Classical spins with Dzyaloshinskii–Moriya and Kitaev terms on the square-octagon lattice, with J₁, D₁, J₂ and K₂

The infinite square-octagon lattice consists of the integer points (x, y) with exactly one coordinate divisible by 3, with metric R² = x² + y². Each site has a classical unit vector S in three dimensions, and each pair of class 1 has the energy J₁ S·S′ + D₁ n·(S×S′) and each pair of class 2 has the energy J₂ S·S′ + K₂ S_γS′_γ. For the separation (x, y) from S to S′, n is the shortest integer vector along (x, y, 0), and γ is the axis on which n vanishes.

class | R² | example | pairs per site
1 | 1 | (1,0) to (2,0) | 1/2
2 | 2 | (1,0) to (0,1) | 1

Bound the ground-state energy per site, E₀, for (J₁, D₁, J₂, K₂) = (5, 6, 3, −1), (−2, 6, 2, −1), (6, −3, −3, −1) and (−1, −1, −1, 1).

Decimal bounds are rounded outwards (lower ones down, upper ones up). Gaps come from the printed bounds.

The Luttinger–Tisza method relaxes |S| = 1 on every site to ⟨|S|²⟩ = 1 on average. The energy is then a quadratic form in Fourier modes, so E₀ ≥ min λ(k), where λ is the lowest eigenvalue of Λ = ½ Σ M e^(ik·r), summed over the separations r from one sublattice to another, with M the matrix of a bond S·MS′. Here k·r = ux + vy, and the sublattices are those of (0,1), (1,0), (0,2) and (2,0). The nonzero upper entries are
Λ(1x,2x) = Λ(1y,2y) = (1/2)J₂ e^(i(u−v))
Λ(1x,3x) = Λ(1y,3y) = Λ(1z,3z) = (1/2)J₁ e^(iv)
Λ(1x,3z) = −(1/2)D₁ e^(iv)
Λ(1x,4x) = Λ(1y,4y) = Λ(2x,3x) = Λ(2y,3y) = (1/2)J₂ e^(i(−u−v))
Λ(1z,2z) = (1/2)J₂ e^(i(u−v)) + (1/2)K₂ e^(i(u−v))
Λ(1z,3x) = (1/2)D₁ e^(iv)
Λ(1z,4z) = Λ(2z,3z) = (1/2)J₂ e^(i(−u−v)) + (1/2)K₂ e^(i(−u−v))
Λ(2x,4x) = Λ(2y,4y) = Λ(2z,4z) = (1/2)J₁ e^(iu)
Λ(2y,4z) = (1/2)D₁ e^(iu)
Λ(2z,4y) = −(1/2)D₁ e^(iu)
Λ(3x,4x) = Λ(3y,4y) = (1/2)J₂ e^(i(−u+v))
Λ(3z,4z) = (1/2)J₂ e^(i(−u+v)) + (1/2)K₂ e^(i(−u+v))

Symmetric points of the zone, with some exact eigenvalues, are:
k₁ = (0°, 0°): −J₁/2 (×2), and ten more
k₂ = (60°, 0°)
k₃ = (60°, 60°): J₁/2 (×2), and ten more

For (5, 6, 3, −1), the largest singular value of M is √61 in class 1 and 3 in class 2, so term by term E₀ ≥ −(1/2)·√61 − 3 ≥ −6.91.
In floating point, λ = −4.3541, −4.9244, −6.0706 at the symmetric points. The least found is −6.0945, at k = (50.5°, 50.5°). A grid of N steps along each reciprocal period misses at most B(2π/N)²/8, where B sums bounds on Λ's second derivatives in those phases. With B = 17/9, the grids N = 8, 64, 8192 (refined only where needed, in interval arithmetic) have the least λ = −6.0766, −6.0945, −6.0945, and so prove E₀ ≥ −6.23, −6.0968, −6.0946, in 0.4 s. The eigenvector there is elliptical, with axis ratio 0.48 on the first sublattice.
Noncoplanar spins, optimized in the 8-site cell with periods (3,3), (3,−3) (directions not listed), have energies per site, coupling by coupling, of (−2.1647, −1.1489, −2.7570, 0) and E ≤ −6.0706. So −6.0946 ≤ E₀ ≤ −6.0706. Relative to the size of the upper bound, the gaps were 14% (terms) and 0.40% (Luttinger–Tisza).

For (−2, 6, 2, −1), the largest singular value of M is √40 in class 1 and 2 in class 2, so term by term E₀ ≥ −(1/2)·√40 − 2 ≥ −5.17.
Here λ = −4.0746, −3.7417, −3.5414 at the symmetric points. The least found is −4.2170, at k = (19.3°, 19.3°). With B = 4/3, the grids N = 8, 64, 8192 have the least λ = −4.20616, −4.21677, −4.21695, and so prove E₀ ≥ −4.309, −4.2184, −4.2170, in 0.3 s. The eigenvector there is elliptical, with axis ratio 0.81 on the first sublattice.
Noncoplanar spins, optimized in the 24-site cell with periods (3,3), (9,−9) (directions not listed), have energies (−0.4007, −2.4382, −1.8055, 0.4354) and E ≤ −4.2090. So −4.2170 ≤ E₀ ≤ −4.2090. The gaps were 23% (terms) and 0.19% (Luttinger–Tisza).

For (6, −3, −3, −1), the largest singular value of M is √45 in class 1 and 4 in class 2, so term by term E₀ ≥ −(1/2)·√45 − 4 ≥ −7.36.
Here λ = −3.8028, −5.4083, −7.2202 at the symmetric points. The least found is −7.2202, at k₃. With B = 17/9, the grids N = 8, 64, 8192 each have the least λ = −7.22015, and so prove E₀ ≥ −7.37, −7.2225, −7.2202.
Noncoplanar spins, optimized in the 8-site cell with periods (3,3), (3,−3) (directions not listed), have energies (−2.87387, −0.43037, −2.93693, −0.97898) and E ≤ −7.2201. So −7.2202 ≤ E₀ ≤ −7.2201. The gaps were 1.9% (terms) and 0.0014% (Luttinger–Tisza, all from the grid and rounding).

For (−1, −1, −1, 1), the largest singular value of M is √2 in class 1 and 1 in class 2, so term by term E₀ ≥ −(1/2)·√2 − 1 ≥ −1.71.
Here λ = −1.5624, −1.2247, −0.8808 at the symmetric points. The least found is −1.5624, at k₁. With B = 4/9, the grids N = 8, 64, 8192 each have the least λ = −1.5624, and so prove E₀ ≥ −1.597, −1.5630, −1.5625.
Noncoplanar spins with periods (3,0), (0,3), pointing along [225,−239,58] at (1,0); [239,−225,58] at (0,1); [225,−239,−58] at (2,0); [239,−225,−58] at (0,2), have energies (−0.46972, −0.12476, −0.96796, 0) and E ≤ −1.5624. So −1.5625 ≤ E₀ ≤ −1.5624. The gaps were 9.4% (terms) and 0.0064% (Luttinger–Tisza, all from the grid and rounding).